A quantum dot of 18 unit cubes in three layers

Layer 1:
· · · ·
· · A ·
B C D E
F G · ·

Layer 2:
· H · ·
· I J ·
K L M N
· · · ·

Layer 3:
· O P ·
· Q R ·
· · · ·
· · · ·

Layers are stacked along z, with x to the right and y up the page. Bound the lowest eigenvalue λ of the continuum −∇² in the union of A to R, with ψ = 0 on its surface. Then bound the probabilities of some well-occupied cubes.

Bounds, including those on probabilities, are rounded outwards (lower ones down, upper ones up). Gaps and the probabilities' ranges come from the printed bounds.

Enlarging the dot lowers λ, so the enclosing 4×4×3 box gives λ ≥ π²(1/16 + 1/16 + 1/9) ≥ 2.330. The ball of the same volume 18, with a radius just under 1.6258, lies lower too (Faber–Krahn), so λ ≥ π²/1.6258² ≥ 3.733. Along a wall-to-wall chord of length ℓ, the kinetic energy is at least π²/ℓ² per unit probability. Summed over the axis-parallel chords through a point, 1/ℓ² is 1/16 + 1/9 + 1/4 = 61/144 in L; 1/16 + 1/4 + 1/4 = 9/16 in B, C, D and M; 1/9 + 1/4 + 1/4 = 11/18 in I, J and R; 1/4 + 1/4 + 1/4 = 3/4 in O and Q; 1/16 + 1/4 + 1 = 21/16 in E, K and N; 1/9 + 1/4 + 1 = 49/36 in A and H; and no less in F, G and P. So λ ≥ 61π²/144 ≥ 4.180.

A plane section, which costs at least its own lowest level (certified separately), can replace two of the chords. Each cube then pays for its section and for the chord normal to it.

normal | sections and their lower bounds | a cheapest cube | λ ≥
x | CGHILOQ, ADJMPR 4.66; BFK 9.58; EN 12.33 | C: 4.66 + π²/16 | 5.27
y | BCDEKLMN 3.08; AIJQR 4.69; HOP 9.58; FG 12.33 | L: 3.08 + π²/9 | 4.17
z | HIJKLMN 4.30; ABCDEFG 4.65; OPQR 4.93 | J: 4.30 + π²/9 | 5.39

The inscribed 4×1×2 box BCDEKLMN gives λ ≤ 21π²/16 ≤ 12.96. A better trial state mixes the normalized ground states of four boxes, each extended by zero: u₁ on BCDEKLMN (4×1×2, level 12.96), u₂ on ADJM (1×2×2, level 14.81), u₃ on IJLM (2×2×1, level 14.81) and u₄ on IJQR (2×1×2, level 14.81). Where they overlap, (∫uᵢuⱼ, ∫∇uᵢ·∇uⱼ) is (0.347, 1.94) for u₁u₂; (0.305, 1.70) for u₁u₃; (0.360, 2.67) for u₂u₃ and u₃u₄; (0.114, 0.283) for u₂u₄. These are rounded to the safe side, and ψ = 10u₁ + 7u₂ + 7u₃ + 3u₄ has ∫ψ² ≥ 353.468 and ∫|∇ψ|² ≤ 3775.956, so λ ≤ 10.69.

Hersch's method gives each shared face its own number p, and adds p∫ψ² over that face to the energy on one side and −p∫ψ² on the other, which changes nothing in total. Each cube then separates into intervals with these Robin coefficients at their ends (∞ at walls), and λ is at least the lowest cube's level. The table gives each interval's two coefficients and its ground state, with rounded constants and coordinates measured within the cube, and adds up the exact levels, each rounded down.

cube | x ends: ground state | y | z | level ≥
A | (∞, ∞): sin(πx) | (−1.4, ∞): sinh(1.14(1−y)) | (∞, −1.3): sinh(0.978z) | 9.86 − 1.31 − 0.96 = 7.59
B | (∞, −1.1): sinh(0.553x) | (1.4, ∞): sin(2.15(1−y)) | (∞, 0.4): sin(1.79z) | −0.31 + 4.61 + 3.20 = 7.50
C | (1.1, −0.3): sin(0.608x + 0.50) | (2.7, ∞): sin(2.41(1−y)) | (∞, −0.6): sin(1.05z) | 0.36 + 5.81 + 1.10 = 7.27
D | (0.3, 2.1): sin(1.26(1−x) + 0.54) | (∞, 1.4): sin(2.15y) | (∞, −0.6): sin(1.05z) | 1.59 + 4.61 + 1.10 = 7.30
E | (−2.1, ∞): sinh(2.03(1−x)) | (∞, ∞): sin(πy) | (∞, −0.3): sin(1.35z) | −4.12 + 9.86 + 1.82 = 7.56
F | (∞, −1.4): sinh(1.14x) | (∞, −1.4): sinh(1.14y) | (∞, ∞): sin(πz) | −1.31 − 1.31 + 9.86 = 7.24
G | (1.4, ∞): sin(2.15(1−x)) | (∞, −2.7): sinh(2.67y) | (∞, ∞): sin(πz) | 4.61 − 7.16 + 9.86 = 7.31
H | (∞, ∞): sin(πx) | (−1.8, ∞): sinh(1.68(1−y)) | (∞, −0.9): sin(0.542z) | 9.86 − 2.82 + 0.29 = 7.33
I | (∞, −0.2): sin(1.43x) | (−0.1, 1.8): sin(0.973(1−y) + 0.50) | (∞, 1.1): sin(2.06z) | 2.05 + 0.94 + 4.24 = 7.23
J | (0.2, ∞): sin(1.69(1−x)) | (0.1, ∞): sin(1.63(1−y)) | (1.3, 0.8): cos(1.32z − 0.78) | 2.85 + 2.66 + 1.74 = 7.25
K | (∞, −2.1): sinh(2.03x) | (∞, ∞): sin(πy) | (−0.4, ∞): sin(1.26(1−z)) | −4.12 + 9.86 + 1.59 = 7.33
L | (2.1, −0.1): sin(1.02x + 0.45) | (∞, 0.1): sin(1.63y) | (0.6, ∞): sin(1.88(1−z)) | 1.04 + 2.66 + 3.53 = 7.23
M | (0.1, 2.4): sin(1.19(1−x) + 0.46) | (∞, −0.1): sin(1.50y) | (0.6, ∞): sin(1.88(1−z)) | 1.42 + 2.26 + 3.53 = 7.21
N | (−2.4, ∞): sinh(2.36(1−x)) | (∞, ∞): sin(πy) | (0.3, ∞): sin(1.74(1−z)) | −5.56 + 9.86 + 3.03 = 7.33
O | (∞, 0.9): sin(1.99x) | (−1.2, ∞): sinh(0.790(1−y)) | (0.9, ∞): sin(1.99(1−z)) | 3.97 − 0.63 + 3.97 = 7.31
P | (−0.9, ∞): sin(0.542(1−x)) | (−1.8, ∞): sinh(1.68(1−y)) | (∞, ∞): sin(πz) | 0.29 − 2.82 + 9.86 = 7.33
Q | (∞, 0.4): sin(1.79x) | (∞, 1.2): sin(2.09y) | (−1.1, ∞): sinh(0.553(1−z)) | 3.20 + 4.37 − 0.31 = 7.26
R | (−0.4, ∞): sin(1.26(1−x)) | (∞, 1.8): sin(2.25y) | (−0.8, ∞): sin(0.759(1−z)) | 1.59 + 5.04 + 0.57 = 7.20

Hence λ ≥ 7.20, set by R, which beats the planes' 5.39. Subdividing tightens this. Each row below uses the optimal p on its grid for the lower bound, and Rayleigh–Ritz with piecewise triquadratic functions for the upper one. Graded parts grow as 1:3:5 from both ends.

parts per side | numbers p | functions | lower | upper | gap/upper | time
1 | 26 | 53 | 7.28 | 9.17 | 21% | 10 ms
2 equal | 320 | 747 | 7.94 | 8.96 | 11% | 60 ms
4 equal | 3008 | 7511 | 8.38 | 8.87 | 5.5% | 0.6 s
4 graded | 3008 | 7511 | 8.48 | 8.84 | 4.1% | 0.6 s
6 graded | 10656 | 27203 | 8.63 | 8.82 | 2.2% | 5.3 s

Add a potential ±v where the ground state has probability P. As a trial state it gives λ(±v) ≤ λ ± vP, so with λ ≤ 8.82, Hersch's lower bounds on λ(+v) and λ(−v) confine P.

place | v | λ(+v) ≥ | λ(−v) ≥ | proved range of P | best trial state
M | 5 | 9.09 | 7.05 | 5.4% to 35.4% | 19.7%
J | 5 | 9.10 | 7.19 | 5.6% to 32.6% | 17.4%
I | 5 | 8.93 | 7.31 | 2.2% to 30.2% | 13.5%